The magnetization curve of the spin-(1, ½) XXZ two-leg ladder with single-ion anisotropy

Each cell n ∈ ℤ has spins aₙ and bₙ of lengths 1 and ½ (ħ = 1), and

H = H₀ − h Sᶻ_total, with H₀ = Σₙ [aˣₙaˣₙ₊₁ + aʸₙaʸₙ₊₁ + bˣₙbˣₙ₊₁ + bʸₙbʸₙ₊₁ − 0.5 (aᶻₙaᶻₙ₊₁ + bᶻₙbᶻₙ₊₁ + aᶻₙbᶻₙ) + aˣₙbˣₙ + aʸₙbʸₙ + 2 (aᶻₙ)²].

Bound M, the ground state's Sᶻ per cell, for h ≥ 0.

Bounds on energies, M and h are rounded outwards (lower ones down, upper ones up). Widths come from the printed bounds.

Let e(h) be the ground-state energy per cell. At h = 2, the translates of

K = aˣ₁aˣ₂ + aʸ₁aʸ₂ + bˣ₁bˣ₂ + bʸ₁bʸ₂ − 0.5 aᶻ₁aᶻ₂ − 0.5 bᶻ₁bᶻ₂ + 0.5 (aˣ₁bˣ₁ + aʸ₁bʸ₁) + 0.5 (aˣ₂bˣ₂ + aʸ₂bʸ₂) − 0.25 aᶻ₁bᶻ₁ − 0.25 aᶻ₂bᶻ₂ + (aᶻ₁)² + (aᶻ₂)² − aᶻ₁ − aᶻ₂ − bᶻ₁ − bᶻ₂

add up to H. The lowest sectors of K begin at −1.293 for total Sᶻ = 0 (10 states), −2.056 for 1 (8), −(25 + 3√17)/16 ≈ −2.336 for 2 (4) and −1.875 for 3 (1). So e(2) ≥ −2.336.

Below, L ≤ e comes in the same way from clusters of up to nine spins, with optimized weights. These are separate certificates, which are not printed, and L(2) = −2.174 improves on the bound from K. A matrix-product state with ⟨H₀⟩ ≤ ε and magnetization m (both rounded safely) gives e ≤ U = ε − hm, rounded up. Reversing all spins shows that M ≥ 0 for h > 0. A ground state at h is a trial state at h′, so (h′ − h)M ≤ U(h) − L(h′), and the best h′ on each side gives the last column. A cluster certificate proves M = 1.5 for h > 2.922.

h | ε | m | U | L | proved M
0 | −1.0669 | 0 | −1.0669 | −1.105 | within ±0.22
0.25 | −1.0476 | 0.1553 | −1.0864 | −1.121 | 0 to 0.37
0.5 | −0.9908 | 0.3069 | −1.1442 | −1.178 | 0.09 to 0.51
0.75 | −0.9037 | 0.4469 | −1.2388 | −1.277 | 0.24 to 0.63
1 | −0.8011 | 0.5644 | −1.3655 | −1.396 | 0.37 to 0.74
1.25 | −0.6716 | 0.6796 | −1.5211 | −1.557 | 0.50 to 0.85
1.5 | −0.5222 | 0.7883 | −1.7046 | −1.732 | 0.61 to 0.94
1.75 | −0.3533 | 0.8923 | −1.9148 | −1.948 | 0.73 to 1.04
2 | −0.1617 | 0.9945 | −2.1507 | −2.174 | 0.83 to 1.14
2.25 | 0.0588 | 1.0982 | −2.4121 | −2.44 | 0.95 to 1.22
2.5 | 0.3197 | 1.208 | −2.7003 | −2.717 | 1.05 to 1.34
2.75 | 0.6528 | 1.3347 | −3.0176 | −3.035 | 1.20 to 1.43
3 | 1.125 | 1.5 | −3.375 | −3.375 | 1.5

The trial magnetization rises at every step of this grid until it saturates.

At h = 1.5, the rows 1 and 2 give (−1.396 + 1.7046)/0.5 ≤ M ≤ (−1.7046 + 2.174)/0.5. That interval depends on the cluster (a run of sites in the order a₁, b₁, a₂, …) as follows.

best of up to three clusters of each length, by the sum of both L | L(1) | L(2) | M(1.5) | width, as a part of saturation | time
a₁…b₂ | −1.556 | −2.336 | 0.29 to 1.27 | 65% | 0.07 s
a₁…a₃ | −1.456 | −2.209 | 0.49 to 1.01 | 35% | 0.1 s
a₁…b₃ | −1.451 | −2.208 | 0.50 to 1.01 | 34% | 0.2 s
a₁…a₄ | −1.413 | −2.199 | 0.58 to 0.99 | 27% | 1 s
a₁…b₄ | −1.413 | −2.197 | 0.58 to 0.99 | 27% | 3 s
first table (up to 9 spins) | −1.396 | −2.174 | 0.61 to 0.94 | 22% | 9 s

The rounded table can't prove an exactly flat plateau, but it limits how wide one can be. A state of magnetization M has ⟨H₀⟩ ≥ L + hM for every row of the first table. To be a ground state it must lie at or below every trial energy, which is possible only between the fields listed here for chosen values of M.

M | ⟨H₀⟩ ≥ | lowest h | highest h
0 | −1.105 | 0 | (−1.0476 + 1.105)/0.1553 ≤ 0.37
1/2 | −0.896 | (−0.896 + 0.9908)/(0.5 − 0.3069) ≥ 0.49 | (−0.6716 + 0.896)/(0.6796 − 0.5) ≤ 1.25
1 | −0.174 | (−0.174 + 0.3533)/(1 − 0.8923) ≥ 1.66 | (0.0588 + 0.174)/(1.0982 − 1) ≤ 2.38